Delsarte–Yudin bounds for 47 axes on ℝP³ with the Gaussian core exp(−5r²)

N = 47 undirected axes in ℝ⁴ act as classical particles. Two at an angle θ have the distance r = sin θ. (As unit quaternions they are orientations of a rigid body, and θ is half the rotation angle.) The energy E sums exp(−5r²) over all 1081 pairs, and E₀ is its minimum.

Bounds are rounded outwards (lower ones down, upper ones up). Gaps come from the printed bounds, and shares of the gap are rounded so that they add up.

With t = cos²θ, a pair has f(t) = exp(5t − 5). The zonal polynomials of ℝP³ are P₁ = (4t − 1)/3, P₂ = (16t² − 12t + 1)/5, P₃ = (64t³ − 80t² + 24t − 1)/7, P₄ = (256t⁴ − 448t³ + 240t² − 40t + 1)/9, P₅ = (1024t⁵ − 2304t⁴ + 1792t³ − 560t² + 60t − 1)/11, … By the addition theorem, each structure factor S_k = 1 + (2/47) Σ_pairs P_k(t) is a sum of squares. For h = Σ c_k P_k,
E = 1104.5 c₀ − 23.5 h(1) + Σ_pairs (f − h) + 23.5 Σ_(k≥1) c_k S_k,
so E₀ ≥ 1104.5 c₀ − 23.5 h(1) if h ≤ f and c₁, c₂, … ≥ 0.

Where should h touch f? The uniform moments are ⟨t^j⟩ = 1/4, 1/8, 5/64, 7/128, 21/512, … If S₁ to S_m vanished, a particle's 46 partners would have Σ t^j = 47⟨t^j⟩ − 1 = 43/4, 39/8, 171/64, 201/128, 475/512, … up to j = m. Rule m, the Gauss or Radau quadrature for these sums, puts w partners at each root t of a polynomial. As f's derivatives are nonnegative, its Hermite interpolant there is an h ≤ f. Each has c_k ≥ 0, and proves E₀ ≥ 23.5 Σ w f. The last column is the rule's own 1 + Σ w P_(m+1)(t), which no real configuration can make negative. All entries are calculated from the unrounded t and w.
m | polynomial | t (w) | f(t) | lower bound | S_(m+1)
1 | 184t − 43 | 0.234 (46) | 0.02168 | 23.4 | −7.6
2 | t(86t − 39) | 0 (22.29), 0.453 (23.71) | 0.006738, 0.06505 | 39.76 | −4.2
3 | 592t² − 384t + 27 | 0.080 (31.54), 0.568 (14.46) | 0.01006, 0.1156 | 46.72 | −1.7
4 | t(144t² − 112t + 15) | 0 (12.53), 0.172 (21.95), 0.606 (11.51) | 0.006738, 0.01592, 0.1393 | 47.899 | 1.4
At m = 5, 768t³ − 400t² − 48t + 9 has a root outside (0, 1). Rule 4 has S₆ = 4.2, S₇ = −2.3, S₈ = 1.6, S₉ = 0.99, S₁₀ = 1.4.

For an explicit h of degree 4, round the nodes to 0, 0.2, 0.2, 0.6, 0.6 (doubled where h is tangent). Calculated unrounded and shown to 6 decimals, f's divided differences are
order 0: 0.006738, 0.018316, 0.018316, 0.135335, 0.135335
order 1: 0.057888, 0.091578, 0.292549, 0.676676
order 2: 0.168449, 0.502427, 0.960318
order 3: 0.556631, 1.144727
order 4: 0.980161
h = 0.006738 + 0.057888t + 0.168449t(t − 0.2) + 0.556631t(t − 0.2)² + 0.980161t(t − 0.2)²(t − 0.6)
= 0.006738 + 0.02294t + 0.220241t² − 0.42353t³ + 0.980161t⁴
= 0.060517 + 0.284029 P₁ + 0.286259 P₂ + 0.141285 P₃ + 0.034459 P₄.
Here f − h = t(t − 0.2)²(t − 0.6)² f⁽⁵⁾(ξ)/120 ≥ 0, h(1) = 0.80655 and E₀ ≥ 47.88.

Rule 4 violates S₇ ≥ 0. Linear programs go further, with h ≤ f proved in interval arithmetic.
degree | k > 4 held at S_k ≈ 0 | nearest shells t (w) with w ≥ 0.01, uncertified | lower bound | next S_k ≤ −0.002 (k ≤ 18) | seconds
7 | 7 | 0.022 (17.25), 0.205 (17.69), 0.611 (11.06) | 47.962 | S₈ = −0.92 | 0.05
8 | 7, 8 | 0.078 (13.75), 0.24 (12.83), 0.614 (10.77) | 47.987 | S₁₁ = −0.22 | 0.06
11 | 7, 8, 11 | 0.082 (13.31), 0.241 (12.55), 0.614 (10.76) | 47.988 | – | 0.07

The best of 1000 numerical descents has, numerically, 47 inequivalent sites, with t from 4×10⁻⁷ to 0.700. Its verified energy gives 47.988 ≤ E₀ ≤ 48.128. Random positions average 68.60, so the correlation energy (the amount that the upper bound saves) is 20.47. Relative to the correlation energy, the gap is 121% at degree 1, 41% at 2, 6.9% at 3, 1.1% at 4, 0.81% at 7, 0.69% at 8 and 0.68% at 11.

Of the remaining gap of 0.140, Σ (f − h) supplies 48.0% (all shares are uncertified, and from unrounded values). Here the trial's pairs are assigned to the relaxed optimum's nearest shell in t:
r | partners, relaxed | partners, trial | share of gap
0.621 | 10.8 | 11.06 | 41.0%
0.871 | 12.5 | 10.34 | 6.6%
0.958 | 13.3 | 14.13 | 0.3%
0.999 | 9.38 | 10.47 | 0.1%
The S_k supply 52.0%. Forbidding P_k at degree 11 adds the last column to the relative gap. A 0 means zero within the solvers' tolerance.
k | c_k | relaxed S_k | trial S_k | share of gap | loss
1 | 0.284 | 0 | 3.8×10⁻⁵ | 0.2% | 189%
2 | 0.287 | 0 | 0.00057 | 2.7% | 106%
3 | 0.141 | 0 | 0.0022 | 5.2% | 38%
4 | 0.0343 | 0 | 0.019 | 11.2% | 5.2%
5 | 0 | 1.9 | 2.2 | 0% | 0
6 | 0 | 2.6 | 1.8 | 0% | 0
7 | 0.00284 | 0 | 0.36 | 17.3% | 0.43%
8 | 0.00148 | 0 | 0.55 | 13.6% | 0.12%
9 | 0 | 1.0 | 0.92 | 0% | 0
10 | 0 | 2.6 | 1.5 | 0% | 0
11 | 9.30×10⁻⁵ | 0 | 1.1 | 1.8% | 0.0023%

No slack term can exceed the gap, so a ground state has every r ≥ 0.17 (by interval bounds on the last f − h; the trial's least is 0.548) and S₁ ≤ 0.140/(23.5c₁) ≤ 0.021.